Building a superpotential for a Cornell potential with a Gaussian contact term for strangeonium, one function at a time

In the continuum in three dimensions, H = −2∇² + V(r), in GeV and GeV⁻¹, for two quarks of mass 0.5, with V(r) = −0.5/r + 0.18r + 0.2e^(−r²). Bound the lowest level E with ℓ = 0 and with ℓ = 1 by factorizing H. Errors are relative to the kinetic energy.

Bounds are rounded outwards (lower ones down, upper ones up). Errors come from the printed numbers, unless stated otherwise.

For ℓ = 0 and any φ(r), let A = d/dr − 1/r + φ. On reduced radial functions H = 2A†A + L, where L = V + 2(φ′ + 2φ/r − φ²), so E ≥ inf L (Barta), as A†A ≥ 0. If the solution of Au = 0 has a finite norm and energy, it gives the upper bound ⟨L⟩. Maximizing inf L is a convex problem. Of 32 candidate terms, each step adds the one that does best and can be rounded and proved in interval arithmetic, with near ties going to the shorter formula. A few of the others, picked by rank, are compared with it, using unrounded and uncertified optima. The tables give each step's bounds, L at a few radii, and the time to round and prove the lower bound. Errors are measured from the middle of the node count's interval.

1. Alone, √(1 + r) leaves an error of 18%. Using a constant instead would make it 2.7 times as large, and using 1/(10 + r) instead would make it 3.7 times as large. With φ = 0.22√(1 + r), L = −0.5/r − 0.0968 + 0.0832r + 0.88√(1 + r)/r + 0.22/√(1 + r) + 0.2e^(−r²) ≥ 0.682, tightest at r ≈ 2.9. Here u = r exp(−11(1 + r)^(3/2)/75).
2. Adding r/√(100 + r²) removes 86% of the error. That gain would be 95% as large with r/(100 + r²), 81% with a constant and under 1% with 1/r. With φ = 0.13√(1 + r) + 0.559r/√(100 + r²), L = −0.5/r − 0.0338 + 0.1462r + 0.52√(1 + r)/r + 0.13/√(1 + r) − 0.29068r√(1 + r)/√(100 + r²) + 3.354/√(100 + r²) − 0.624962r²/(100 + r²) − 1.118r²/(100 + r²)^(3/2) + 0.2e^(−r²) ≥ 0.7394, tightest at r ≈ 2.1 and 6.1. Here u = r exp(−13(1 + r)^(3/2)/150 − 0.559√(100 + r²)).
3. Adding r/(1 + r²) removes 69% of the error. That gain would be 54% as large with r e^(−r), 12% with √(5 + r) and under 1% with 1/r. With φ = 0.176√(1 + r) + 0.341r/√(100 + r²) − 0.113r/(1 + r²), φ′ = 0.088/√(1 + r) + 34.1/(100 + r²)^(3/2) + 0.113(1 + r)(r − 1)/(1 + r²)² and L ≥ 0.746, tightest at r ≈ 1.7 and 4.4.
4. Adding a constant removes 37% of the error. That gain would be 102% as large with e^(−0.1r) (a longer formula, which leaves nearly the same error). With φ = 0.25√(1 + r) + 0.17r/√(100 + r²) − 0.074r/(1 + r²) − 0.11063, φ′ = 0.125/√(1 + r) + 17/(100 + r²)^(3/2) + 0.074(1 + r)(r − 1)/(1 + r²)² and L ≥ 0.7471, tightest at r ≈ 0.53, 1.9 and 4.6.

A validated node count gives 0.74897359 < E < 0.74897360, with a kinetic energy near 0.379.
step | lower | error | upper | error | L(0.5) | L(1.7) | L(3) | L(4.7) | L(8) | time
1 | 0.682 | 18% | 0.7537 | 1.2% | 1.436 | 0.746 | 0.683 | 0.727 | 0.910 | 20 ms
2 | 0.7394 | 2.5% | 0.74912 | 0.039% | 0.8903 | 0.7434 | 0.7436 | 0.7425 | 0.7508 | 60 ms
3 | 0.746 | 0.78% | 0.749005 | 0.0083% | 0.7778 | 0.7460 | 0.7479 | 0.7463 | 0.7782 | 0.1 s
4 | 0.7471 | 0.49% | 0.7489784 | 0.0013% | 0.7474 | 0.7478 | 0.7486 | 0.7472 | 0.7627 | 0.1 s

Refitting without one term multiplies the final unrounded error by 3.9 (√(1 + r)), 2.1 (r/√(100 + r²)), 5.1 (r/(1 + r²)) and 1.7 (a constant). At step 4 the dual optimum (uncertified), the lowest-energy distribution that these terms can't rule out, puts probabilities 0.039, 0.456 and 0.505 at r ≈ 0.519, 1.96 and 4.47. Its ⟨r⟩ ≈ 3.17 and ⟨V⟩ ≈ 0.368 compare with the true 3.17 and 0.370.

For ℓ = 1, L = V + 2(φ′ + 4φ/r − φ²).

1. Alone, √(1 + r) leaves an error of 11%. Using a constant instead would make it 2.6 times as large, and using 1/(20 + r) instead would make it 3.3 times as large. With φ = 0.2√(1 + r), L = −0.5/r − 0.08 + 0.1r + 1.6√(1 + r)/r + 0.2/√(1 + r) + 0.2e^(−r²) ≥ 1.177, tightest at r ≈ 4.3. Here u = r² exp(−2(1 + r)^(3/2)/15).
2. Adding r/(400 + r²) removes 94% of the error. That gain would be 99.7% as large with r e^(−0.0025r²). With φ = 0.098√(1 + r) + 22.54r/(400 + r²), L = −0.5/r − 0.019208 + 0.160792r + 0.784√(1 + r)/r + 0.098/√(1 + r) − 8.83568r√(1 + r)/(400 + r²) + 225.4/(400 + r²) − 1106.2632r²/(400 + r²)² + 0.2e^(−r²) ≥ 1.2298, tightest at r ≈ 3.3 and 7.1. Here u = r² (400 + r²)^(−11.27) exp(−49(1 + r)^(3/2)/750).
3. Adding 1/(20 + r) removes 58% of the error. That gain would be 99% as large with e^(−0.05r). With φ = 0.205√(1 + r) + 9.88r/(400 + r²) − 2.85/(20 + r), φ′ = 0.1025/√(1 + r) − 9.88(20 + r)(r − 20)/(400 + r²)² + 2.85/(20 + r)² and L ≥ 1.2317, tightest at r ≈ 3.4 and 6.6.

A validated node count gives 1.2330959 < E < 1.2330960, with a kinetic energy near 0.490.
step | lower | error | upper | error | L(1) | L(3.1) | L(4.6) | L(6.5) | L(10) | time
1 | 1.177 | 11% | 1.2381 | 1.0% | 1.998 | 1.213 | 1.179 | 1.240 | 1.461 | 20 ms
2 | 1.2298 | 0.67% | 1.233150 | 0.011% | 1.4173 | 1.2300 | 1.2313 | 1.2302 | 1.2505 | 50 ms
3 | 1.2317 | 0.28% | 1.233109 | 0.0027% | 1.3272 | 1.2318 | 1.2320 | 1.2317 | 1.2432 | 90 ms

At step 2 the dual optimum (uncertified), the lowest-energy distribution that these terms can't rule out, puts probabilities 0.612 and 0.388 at r ≈ 3.33 and 7.04. Its ⟨r⟩ ≈ 4.77 and ⟨V⟩ ≈ 0.739 compare with the true 4.79 and 0.743.

These factorizations alone put the excitation energy between 0.4827 and 0.4861.